The transverse-field Ising model on a tetrahedron inside an eight-membered ring, at Γ = 1.5

With Pauli matrices on 12 sites, H = C − Γ Σ Xᵢ and C = Σ J ZᵢZⱼ over 26 bonds:
J = 1 on the path 5–6–…–12, 1–2, 1–3, 1–4, 1–5, 1–6, 1–12, 2–3, 2–4, 2–6, 2–7, 2–8, 3–4, 3–8, 3–9, 3–10, 4–10, 4–11, 4–12, 5–12
Bound the lowest energy E₀.

Bounds are rounded outwards (lower ones down, upper ones up), and the values g(b) are rounded down before they are summed. Errors come from the printed bounds.

C is least, −10, in 36 configurations, such as {1,2,3,5,7,9,11} down, which frustrates 1–2, 1–3, 1–5, 2–3, 2–7, 3–9, 4–10, 4–12. So −10 − 12×1.5 = −28 ≤ E₀ ≤ −18, the energy with every X = 1. Give each site half of its bonds' energy, of size at most ½Σ|J|. Xᵢ anticommutes with that, so E₀ ≥ −4×√(1.5² + 1.5²) − 4×√(1.5² + 2²) − 4×√(1.5² + 3²) ≥ −31.902. That ignores frustration. Sharing out only 0.25C, and bounding the rest by C's minimum, E₀ ≥ −0.75×10 − 4×√(1.5² + 0.375²) − 4×√(1.5² + 0.5²) − 4×√(1.5² + 0.75²) ≥ −26.718.

No off-diagonal element is positive, so E₀ ≥ min Hψ/ψ over configurations, for any ψ > 0 (Barta). Take ψ = r^(C/2) with r = 0.801. If flipping site i raises C by 2bᵢ, then Hψ/ψ = Σ g(bᵢ) with g(b) = −b/2 − 1.5×0.801ᵇ, which is at least −3.397 at b = 6, −2.618 at 4, −2.271 at 3, −1.963 at 2, −1.702 at 1, −1.5 at 0, −1.373 at −1, −1.338 at −2, −1.419 at −3, −1.644 at −4, −2.68 at −6. The worst configuration at each value of C:
C | configurations | down spins of the worst | Hψ/ψ
−10 | 36 | {1,2,3,5,7,9,11} | 2g(4) + g(3) + 3g(2) + 3g(1) + 3g(0) ≥ −23.002
−8 | 176 | {1,4,5,7,9} | g(4) + 2g(3) + 3g(2) + g(1) + 4g(0) + g(−1) ≥ −22.124
−6 | 434 | {1…5,7,9,11} | 4g(4) + 4g(1) + 4g(−2) ≥ −22.632
−4 | 648 | {4,5,7,9} | g(6) + 3g(3) + 4g(0) + g(−1) + 3g(−2) ≥ −21.597
−2 | 628 | {4,6,8} | g(6) + 2g(4) + g(1) + g(0) + 3g(−1) + 4g(−2) ≥ −21.306
0 | 560 | {2,5,7,9} | g(4) + 2g(3) + 2g(2) + g(1) + 4g(−2) + g(−3) + g(−4) ≥ −21.203
2 | 584 | {5,7,9,11} | 4g(3) + 4g(0) + 4g(−4) ≥ −21.66
4 | 440 | {5,8,10} | 2g(4) + g(3) + g(1) + 2g(−1) + 3g(−2) + 3g(−4) ≥ −20.901
6 | 204 | {5,7,10} | g(4) + 2g(3) + g(0) + 2g(−1) + 2g(−2) + 4g(−4) ≥ −20.658
8 | 144 | {5,7,9} | 3g(3) + 2g(0) + 2g(−2) + g(−3) + 3g(−4) + g(−6) ≥ −21.52
10 | 124 | {6,8} | 2g(4) + g(1) + 2g(−1) + g(−2) + g(−3) + 4g(−4) + g(−6) ≥ −21.697
12 | 56 | {5,8} | g(4) + g(3) + 2g(−1) + 2g(−2) + g(−3) + 4g(−4) + g(−6) ≥ −20.986
14 | 28 | {5,7} | 2g(3) + g(0) + 2g(−2) + 2g(−3) + 3g(−4) + 2g(−6) ≥ −21.848
16 | 16 | {5,6} | g(2) + g(1) + g(−1) + 2g(−2) + 2g(−3) + 3g(−4) + 2g(−6) ≥ −20.844
18 | 8 | {6} | g(4) + 2g(−1) + 2g(−3) + 5g(−4) + 2g(−6) ≥ −21.782
20 | 8 | {5} | g(3) + 2g(−2) + 3g(−3) + 3g(−4) + 3g(−6) ≥ −22.176
26 | 2 | {} | 4g(−3) + 4g(−4) + 4g(−6) ≥ −22.972
So Barta's bound is E₀ ≥ −23.002.

The eigenvector certifies −20.94158 ≤ E₀ ≤ −20.94157. It has mean X ≈ 0.88, and weight ≈ 0.11 on the 36 minima of C. Optimized Barta and Rayleigh bounds, with sizes counted after symmetry, and errors from that upper end relative to the 2.94157 that it gains below −18:
  log ψ ∝ C (1 parameter): −22.996 (70%) and −20.857 (2.9%)
  a weight per bond (5 parameters): −22.439 (51%) and −20.876 (2.2%)
  + ZᵢZⱼ at distance 2 (10 parameters): −21.451 (17%) and −20.931 (0.36%)
  + all ZᵢZⱼ (13 parameters): −21.391 (15%) and −20.9381 (0.12%)
  + any function of each bᵢ (20 parameters, 0.2 s): −21.094 (5.2%) and −20.9409 (0.023%)
Minimizing ⟨H⟩ subject only to ⟨O†O⟩ ≥ 0 needs no enumeration. It gives −21.218 (9.4%; 42 moments) with O spanned by 1 and single Paulis, −21.218 (9.4%; 110 moments) with bond ZZ too and −20.965 (0.80%; 817 moments, 2 s) with all bond strings.

The two simple lower bounds at other fields, each retuned, with wC shared out among the sites and the rest bounded by C's minimum:
Γ | w | anticommutation ≥ | r | Barta ≥ | E₀ ≤
0.25 | 0.05 | −12.79 | 0.59 | −11.57 | −10.86
1 | 0.2 | −21.15 | 0.7521 | −18.02 | −15.94
3 | 0.55 | −43.43 | 0.8746 | −39.28 | −37.71
10 | 1 | −123.01 | 0.9543 | −121.27 | −120.59